Two strictly correlated electrons in a double dot

In continuous three-dimensional space, the density ρ is a sum of normalized Gaussians ∝ exp(−a|r − R|²) with centres R on the z axis: weight 1.25 with a = 1 at z = 0 and weight 0.75 with a = 1 at z = 1.5. At distance d the two electrons repel with 1/d. V is the least mean repulsion of any plan, a joint distribution of their positions with density ρ.

Bounds on V are rounded outwards (lower ones down, upper ones up). Percentages come from the printed numbers.

Let s be the distance from the z axis. Each electron has ⟨z⟩ = 0.562, a variance of 1.027 in z, and ⟨s²⟩ = 1.000. The mean d² is at most about 4(1.027 + 1.000), which would need a fixed centre of mass. As 1/d is falling and convex in d², V ≥ 0.351, which misses by 8.2% of V (in percentages, the best upper bound below stands for V). Independent electrons would repel by 0.695 (uncertified).

Putting them on opposite sides of the axis keeps ρ and maximizes d² = (z − z′)² + (s + s′)², which leaves a transport problem in the half-plane of (z, s). On a mesh, a plan that pairs cells gives an upper bound. A bilinear Kantorovich potential with u(r) + u(r′) ≤ 1/d everywhere gives V ≥ ∫ρu. Both allow for the curvature of 1/d, at most 2/d³, inside the cells, and for the density beyond the mesh.
cells | V ≥ | V ≤ | gap/V | time
18×6 | 0.332 | 0.389 | 15% | 0.3 s
30×10 | 0.3722 | 0.3841 | 3.1% | 0.4 s
48×16 | 0.3795 | 0.3829 | 0.89% | 3 s
72×24 | 0.38124 | 0.38244 | 0.31% | 19 s
108×36 | 0.38175 | 0.38226 | 0.13% | 170 s

Moving the dots, with their shapes fixed (72×24 cells):
centres | V ≥ | V ≤
0, 0.375 | 0.4381 | 0.4398
0, 0.75 | 0.4247 | 0.4263
0, 2.25 | 0.3322 | 0.3333

The rest is uncertified, from the finest mesh. For an electron at a given z, the table has the density per unit length, the mean number to its left, its partner's mean position and distance, u on and off the axis, and half the Hartree potential on the axis, which an independent partner would give. Only the potentials' slopes are comparable.
z | per length | number to the left | partner's z | distance | u, s = 0 | u, s = 0.9 | ½v_H
−1 | 0.26 | 0.10 | 1.2 | 2.6 | 0.163 | 0.126 | 0.68
−0.5 | 0.56 | 0.30 | 1.5 | 2.6 | 0.233 | 0.186 | 0.84
0 | 0.75 | 0.64 | 1.6 | 2.6 | 0.298 | 0.236 | 0.95
0.5 | 0.70 | 1.01 | 0.7 | 2.6 | 0.348 | 0.258 | 0.97
1 | 0.59 | 1.33 | −0.5 | 2.6 | 0.306 | 0.233 | 0.92
1.5 | 0.50 | 1.60 | −0.4 | 2.6 | 0.236 | 0.184 | 0.83
2 | 0.34 | 1.82 | −0.2 | 2.7 | 0.165 | 0.127 | 0.70
2.5 | 0.16 | 1.94 | 0.03 | 2.8 | 0.097 | 0.069 | 0.57

The plan has a correlation coefficient of −0.64 along the axis and −0.77 across it. Its mean d² is 6.9020, against the limit of 8.11, and d has mean 2.6235 and spread 0.14. With 1.18 electrons below z = 0.75, both lie on one side of it with probability 0.18; the least possible is 0.18, and independence gives 0.52.